Local energies for the quantum Fredrickson–Andersen model on a triangular prism

The bonds ⟨ij⟩ are 1–2, 1–3, 1–4, 2–3, 2–5, 3–6, 4–5, 4–6, 5–6. Each site is 0 or 1 (excited, at energy δ), and at least one is excited. A site flips with amplitude −g times its number of excited neighbours. Enclose the lowest eigenvalue E₀ for
  (a) g = 3; δ = 8
  (b) g = 1; δ = 2

Bounds are rounded outwards (lower ones down, upper ones up). Percentages come from the rounded numbers as printed.

(a) No off-diagonal element is positive, so by Perron–Frobenius some ground state is nonnegative and has every symmetry. Up to the site permutations (1 5 3 4 2 6) and (1 2)(4 5), the amplitudes (with their weights) are ψ₁ on 100000 (6), ψ₂ on 110000 (6), ψ₃ on 100100 (3), ψ₄ on 100010 (6), ψ₅ on 111000 (2), ψ₆ on 110100 (12), ψ₇ on 110001 (6), ψ₈ on 111100 (6), ψ₉ on 110110 (3), ψ₁₀ on 110101 (6), ψ₁₁ on 111110 (6), ψ₁₂ on 111111 (1). The weight w counts the configurations that share an amplitude. H is symmetric for the squared norm Σ wψ², and ⟨H⟩ = Σ wψ(Hψ)/Σ wψ². On the amplitudes, H acts as
  (Hψ)₁ = 8ψ₁ − 6ψ₂ − 3ψ₃
  (Hψ)₂ = −6ψ₁ + 16ψ₂ − 6ψ₅ − 6ψ₆
  (Hψ)₃ = −6ψ₁ + 16ψ₃ − 12ψ₆
  (Hψ)₄ = 16ψ₄ − 12ψ₆ − 6ψ₇
  (Hψ)₅ = −18ψ₂ + 24ψ₅ − 9ψ₈
  (Hψ)₆ = −3ψ₂ − 3ψ₃ − 6ψ₄ + 24ψ₆ − 6ψ₈ − 6ψ₉ − 3ψ₁₀
  (Hψ)₇ = −6ψ₄ + 24ψ₇ − 9ψ₈ − 12ψ₁₀
  (Hψ)₈ = −3ψ₅ − 12ψ₆ − 9ψ₇ + 32ψ₈ − 12ψ₁₁
  (Hψ)₉ = −24ψ₆ + 32ψ₉ − 12ψ₁₁
  (Hψ)₁₀ = −6ψ₆ − 12ψ₇ + 32ψ₁₀ − 18ψ₁₁
  (Hψ)₁₁ = −12ψ₈ − 6ψ₉ − 18ψ₁₀ + 40ψ₁₁ − 9ψ₁₂
  (Hψ)₁₂ = −54ψ₁₁ + 48ψ₁₂
The row sums are −1, −2, −2, −2, −3, −3, −3, −4, −4, −4, −5, −6, so E₀ ≥ −6 (Gershgorin).

For any positive ψ, the lowest level is a weighted average of the entry-by-entry ratios Hψ/ψ, as the overlap of ψ with that nonnegative ground state shows. So the least ratio is a lower bound (Barta), while ⟨H⟩ is an upper bound. ψ = (11, 13, 14, 15, 15, 16, 17, 18, 18, 18, 19, 20) gives Hψ = (−32, −44, −34, −54, −36, −57, −60, −42, −36, −66, −68, −66), with ratios of about −2.91, −3.38, −2.43, −3.6, −2.4, −3.56, −3.53, −2.33, −2, −3.67, −3.58, −3.3. The least gives E₀ ≥ −11/3 ≥ −3.6667, and ⟨H⟩ = (−2112 − 3432 − 1428 − 4860 − 1080 − 10944 − 6120 − 4536 − 1944 − 7128 − 7752 − 1320)/(726 + 1014 + 588 + 1350 + 450 + 3072 + 1734 + 1944 + 972 + 1944 + 2166 + 400) = −6582/2045 ≤ −3.2185.

ψ = (39, 48, 51, 59, 54, 61, 66, 67, 67, 70, 73, 77) gives Hψ = (−129, −156, −150, −184, −171, −201, −213, −220, −196, −232, −239, −246), with ratios of about −3.31, −3.25, −2.94, −3.12, −3.17, −3.30, −3.23, −3.28, −2.93, −3.31, −3.27, −3.19. The least gives E₀ ≥ −116/35 ≥ −3.3143, and ⟨H⟩ = (−30186 − 44928 − 22950 − 65136 − 18468 − 147132 − 84348 − 88440 − 39396 − 97440 − 104682 − 18942)/(9126 + 13824 + 7803 + 20886 + 5832 + 44652 + 26136 + 26934 + 13467 + 29400 + 31974 + 5929) ≤ −3.2295.

Hence −3.3143 ≤ E₀ ≤ −3.2295, a gap of 0.76% of the trial energy's depth below the best unsymmetrized configuration (at 8). Numerically (uncertified) E₀ ≈ −3.2299, so the lower bound has over 99% of the slack.

(b) Now
  (Hψ)₁ = 2ψ₁ − 2ψ₂ − ψ₃
  (Hψ)₂ = −2ψ₁ + 4ψ₂ − 2ψ₅ − 2ψ₆
  (Hψ)₃ = −2ψ₁ + 4ψ₃ − 4ψ₆
  (Hψ)₄ = 4ψ₄ − 4ψ₆ − 2ψ₇
  (Hψ)₅ = −6ψ₂ + 6ψ₅ − 3ψ₈
  (Hψ)₆ = −ψ₂ − ψ₃ − 2ψ₄ + 6ψ₆ − 2ψ₈ − 2ψ₉ − ψ₁₀
  (Hψ)₇ = −2ψ₄ + 6ψ₇ − 3ψ₈ − 4ψ₁₀
  (Hψ)₈ = −ψ₅ − 4ψ₆ − 3ψ₇ + 8ψ₈ − 4ψ₁₁
  (Hψ)₉ = −8ψ₆ + 8ψ₉ − 4ψ₁₁
  (Hψ)₁₀ = −2ψ₆ − 4ψ₇ + 8ψ₁₀ − 6ψ₁₁
  (Hψ)₁₁ = −4ψ₈ − 2ψ₉ − 6ψ₁₀ + 10ψ₁₁ − 3ψ₁₂
  (Hψ)₁₂ = −18ψ₁₁ + 12ψ₁₂
The row sums are −1, −2, −2, −2, −3, −3, −3, −4, −4, −4, −5, −6, so E₀ ≥ −6.

ψ = (1, 2, 2, 3, 3, 3, 4, 4, 4, 5, 5, 6) gives Hψ = (−4, −6, −6, −8, −6, −13, −14, −15, −12, −12, −22, −18), with ratios of about −4, −3, −3, −2.67, −2, −4.33, −3.5, −3.75, −3, −2.4, −4.4, −3. The least gives E₀ ≥ −22/5 = −4.4, and ⟨H⟩ = (−24 − 72 − 36 − 144 − 36 − 468 − 336 − 360 − 144 − 360 − 660 − 108)/(6 + 24 + 12 + 54 + 18 + 108 + 96 + 96 + 48 + 150 + 150 + 36) = −458/133 ≤ −3.4436.

ψ = (4, 6, 7, 9, 8, 10, 12, 13, 13, 14, 16, 19) gives Hψ = (−11, −20, −20, −28, −27, −37, −41, −44, −40, −52, −59, −60), with ratios of about −2.75, −3.33, −2.86, −3.11, −3.375, −3.7, −3.42, −3.38, −3.08, −3.71, −3.69, −3.16. The least gives E₀ ≥ −26/7 ≥ −3.7143, and ⟨H⟩ = (−264 − 720 − 420 − 1512 − 432 − 4440 − 2952 − 3432 − 1560 − 4368 − 5664 − 1140)/(96 + 216 + 147 + 486 + 128 + 1200 + 864 + 1014 + 507 + 1176 + 1536 + 361) = −8968/2577 ≤ −3.4800.

Hence −3.7143 ≤ E₀ ≤ −3.4800, a gap of 4.3% of the trial energy's depth below the best unsymmetrized configuration (at 2). Numerically E₀ ≈ −3.4879, so the lower bound has 97% of the slack.